3-state Potts model on the square lattice, with J₁, J₃ and J₄

The infinite square lattice consists of the integer points (x, y), with metric R² = x² + y². Each site has one of 3 colours s, and H = Σ J δ(sᵢ, sⱼ), counting each pair once, with couplings labelled by symmetry class.

class | R² | example | pairs per site
1 | 1 | (0,0) to (1,0) | 2
3 | 4 | (0,0) to (2,0) | 2
4 | 5 | (0,0) to (2,1) | 4

Bound the ground-state energy per site, E₀, for (J₁, J₃, J₄) = (−5, 1, 1), (3, −1, −2), (3, 1, −2), (6, −3, −2), (−5, 3, −1) and (−4, 4, 1).

With spatial averages P = ⟨δ(sᵢ, sⱼ)⟩, the energy per site is E = 2J₁P₁ + 2J₃P₃ + 4J₄P₄. An inequality that holds in every state of a small cluster can be averaged over all the cluster's symmetry images. That makes it a linear constraint on these moments in any configuration, periodic or not. Below, a, b, c, … are the values on a cluster's sites, in order, and brackets give the classes of their pairs. Each step adds a constraint that the last optimum violates, and minimizes E again. The steps were picked from a wider search, with the final certificate known.

For (−5, 1, 1), E = −10P₁ + 2P₃ + 4P₄. Term by term, E ≥ −10 at the moments (P₁, P₃, P₄) = (1, 0, 0).
On the straight row a (0,0), b (1,0), c (2,0) [ab, bc in class 1; ac in 3], weights 1, −1, 1 give ⟨Σ N²⟩ = 3 − 4P₁ + 2P₃ ≥ 1, or L₁ = 1 − 2P₁ + P₃ ≥ 0. Here N is the total weight of the sites of one colour, and 3 integers with a given sum have the least Σ N² when as equal as possible. It was −1 at the last optimum; now linear programming gives E ≥ −8 at (1, 1, 0).
On the right triangle a (0,0), b (2,0), c (0,1) [ac in 1; ab in 3; bc in 4], weights −1, 1, 1 give ⟨Σ N²⟩ = 3 − 2P₁ − 2P₃ + 2P₄ ≥ 1, or L₂ = 1 − P₁ − P₃ + P₄ ≥ 0. It was −1; now E ≥ −6 at (2/3, 1/3, 0).
On a (−1,−1), b (0,0), c (1,0), d (0,1) [bc, bd in 1; ab, cd in a further class 2, with R² = 2; ac, ad in 4], weights 1, −1, 1, 1 give ⟨Σ N²⟩ = 4 − 4P₁ + 4P₄ ≥ 1+1, or L₃ = 1 − 2P₁ + 2P₄ ≥ 0. It was −1/3; now E ≥ −11/2 at (3/4, 1/2, 1/4).
The certificate is E + 11/2 = 3L₁ + L₂ + (3/2)L₃, in which no term is negative. From above, a search of periodic cells suggests colour 1 where y ≡ 0, 1 mod 4; otherwise colour 2 (4-site cell). Per cell 6 of 8, 4 of 8 and 4 of 16 pairs are alike, which matches the optimum, so E₀ = −11/2.
Relative to the ordering energy (a uniformly random configuration’s energy minus this one’s), −4/3 + 11/2 = 25/6, the gap went 108%, 60%, 12%, 0, and dropping one constraint reopens it to 60% (L₁), 12% (L₂) or 12% (L₃). For general couplings the multipliers are −J₁ − 2J₄ on L₁, −J₁ − 2J₃ − 2J₄ on L₂ and (J₁ + 2J₃ + 6J₄)/2 on L₃. Varying J₄ alone, the proof holds for 1/2 ≤ J₄ ≤ 3/2. Below 1/2 the structure is beaten by colour 1 everywhere, with moments (1, 1, 1). Above 3/2 it is beaten by colour 1 at (0,0), (3,0), (0,3), (3,3); colour 2 at (1,0), (2,0), (1,3), (2,3); otherwise colour 3, with periods (4,0), (0,4) (16-site 4×4 cell), with moments (5/8, 1/4, 1/8).

For (3, −1, −2), E = 6P₁ − 2P₃ − 8P₄. With L₁ to L₃, E ≥ −10 at (0, 1, 1).
On the sites of L₂, weights 1, −1, 1 give ⟨Σ N²⟩ = 3 + 2P₁ − 2P₃ − 2P₄ ≥ 1, or L₄ = 1 + P₁ − P₃ − P₄ ≥ 0. It was −1; now E ≥ −8 at (0, 0, 1).
On (0,0), (2,0), (1,2) [ab in 3; ac, bc in 4], weights 1, 1, −1 give ⟨Σ N²⟩ = 3 + 2P₃ − 4P₄ ≥ 1, or L₅ = 1 + P₃ − 2P₄ ≥ 0. It was −1; now E ≥ −6 at (0, 1/3, 2/3).
On the sites of L₃, weights −1, 1, 1, 1 give ⟨Σ N²⟩ = 4 + 4P₁ − 4P₄ ≥ 1+1, or L₆ = 1 + 2P₁ − 2P₄ ≥ 0. It was −1/3; now E ≥ −11/2 at (1/4, 1/2, 3/4).
The certificate is E + 11/2 = 3L₄ + L₅ + (3/2)L₆. Take colour 1 where 2x + y ≡ 0, 1 mod 4; otherwise colour 2 (4-site cell). Per cell 2 of 8, 4 of 8 and 12 of 16 pairs are alike, which matches the optimum, so E₀ = −11/2.
Relative to the ordering energy, −4/3 + 11/2 = 25/6, the gap went 108%, 60%, 12%, 0, and dropping one constraint reopens it to 36% (L₄), 12% (L₅) or 12% (L₆). As P₃ = 1/2 − L₄ + (1/2)L₆, any configuration within ε of E₀ has 1/2 − (1/3)ε ≤ P₃ ≤ 1/2 + (1/3)ε.

For (3, 1, −2), E = 6P₁ + 2P₃ − 8P₄. With L₁ to L₆, E ≥ −4 at (0, 0, 1/2).
The certificate is E + 4 = 2L₅ + 2L₆ + 2P₁. Take colour 1 where x − y ≡ 0 mod 3; colour 2 for 1; otherwise colour 3 (3-site cell). Per cell 0 of 6, 0 of 6 and 6 of 12 pairs are alike, which matches the optimum, so E₀ = −4.
Relative to the ordering energy, 4, dropping one constraint reopens the gap to 25% (L₅) or 17% (L₆). The simpler choice of colour 1 everywhere has moments (1, 1, 1), so the certificate's nonzero terms are L₆ = 1 and P₁ = 1, and it lies 2·1 + 2·1 = 4 above the lower bound.

For (6, −3, −2), E = 12P₁ − 6P₃ − 8P₄. With L₁ to L₆, E ≥ −7 at (0, 1/2, 1/2).
On a (0,0), b (1,0), c (2,0), d (0,1), e (1,1), with [ab] for δ(a, b), add these lines, whose means follow the arrows:
  2([ad] + [de]) + [ab] + [bc] + [be] → 7P₁
  −[ac] → −P₃
  −2[cd] → −2P₄
  [ae] − [ce] → 0, in class 2
Over 3⁵ states the least sum is −1, so L₇ = 1 + 7P₁ − P₃ − 2P₄ ≥ 0. It was −1/2; now E ≥ −33/5 at (1/10, 1/2, 3/5).
On a (0,−1), b (0,0), c (1,0), d (2,0), e (0,1), f (1,1), add:
  4[ef] + 3[be] + 2([ab] + [cf]) + [bc] + [cd] → 13P₁
  −[ae] − 2[bd] → −3P₃
  −[ad] − 2([af] + [de]) → −5P₄
  [bf] + [ce] − ([ac] + [df]) → 0, in class 2
Over 3⁶ states the least sum is −3, so L₈ = 3 + 13P₁ − 3P₃ − 5P₄ ≥ 0. It was −1/5; now E ≥ −13/2 at (1/8, 1/2, 5/8).
The certificate is E + 13/2 = (9/2)L₄ + (1/2)L₆ + (1/2)L₈. Take colour 1 where 2x + y ≡ 0 mod 4; colour 2 for 1; otherwise colour 3 (4-site cell). Per cell 1 of 8, 4 of 8 and 10 of 16 pairs are alike, which matches the optimum, so E₀ = −13/2.
Relative to the ordering energy, −2/3 + 13/2 = 35/6, the gap went 8.6%, 1.7%, 0, and dropping one constraint reopens it to 39% (L₄), 1.2% (L₆) or 1.7% (L₈). For general couplings the multipliers are (−3J₁ − 8J₃ − 6J₄)/4 on L₄, (4J₃ − J₁ − 10J₄)/4 on L₆ and (J₁ + 2J₄)/4 on L₈. Varying J₃ alone, the proof holds for −7/2 ≤ J₃ ≤ −3/4. Below −7/2 the structure is beaten by colour 1 where x + y ≡ 0 mod 2; otherwise colour 2 (2-site √2×√2 cell), with moments (0, 1, 0).

For (−5, 3, −1), E = −10P₁ + 6P₃ − 4P₄. With L₁ to L₈, E ≥ −8 at (1, 1, 1).
The certificate is E + 8 = 5L₁ + L₅ + 2(1 − P₄). Take colour 1 everywhere. Per cell 2 of 2, 2 of 2 and 4 of 4 pairs are alike, which matches the optimum, so E₀ = −8.
Relative to the ordering energy, −8/3 + 8 = 16/3, dropping one constraint reopens the gap to 75% (L₁) or 19% (L₅). As P₃ = 1 + L₅ − 2(1 − P₄), and P₃ ≤ 1 always, any configuration within ε of E₀ has 1 − ε ≤ P₃ ≤ 1.

For (−4, 4, 1), E = −8P₁ + 8P₃ + 4P₄. With L₁ to L₈, E ≥ −4 at (1/2, 0, 0).
On a (1,−1), b (0,0), c (1,0), d (2,0), e (0,1), f (2,1) [ac, bc, be, cd, df in 1; ab, ad, ce, cf in 2; bd, ef in 3; ae, af, bf, de in 4], weights 1, 1, −1, 1, 1, 1 give ⟨Σ N²⟩ = 6 − 2P₁ + 4P₃ + 8P₄ ≥ 4+1+1, or L₉ = −P₁ + 2P₃ + 4P₄ ≥ 0. It was −1/2; now E ≥ −7/2 at (1/2, 0, 1/8).
The certificate is E + 7/2 = (7/2)L₁ + L₉ + (5/2)P₃. Take colour 1 where 3x + 2y ≡ 0, 1, 3, 10 mod 12; colour 2 for 2, 4, 5, 7; otherwise colour 3 (12-site cell). Per cell 12 of 24, 0 of 24 and 6 of 48 pairs are alike, which matches the optimum, so E₀ = −7/2.
Relative to the ordering energy, 4/3 + 7/2 = 29/6, the gap went 10%, 0, and dropping one constraint reopens it to 52% (L₁) or 10% (L₉). The simpler choice of colour 1 where y ≡ 0, 1 mod 4; otherwise colour 2 (4-site cell) has moments (3/4, 1/2, 1/4), so the certificate's nonzero terms are L₉ = 5/4 and P₃ = 1/2, and it lies 5/4 + (5/2)·(1/2) = 5/2 above the lower bound.

The searches whose results were kept took 0.2 s.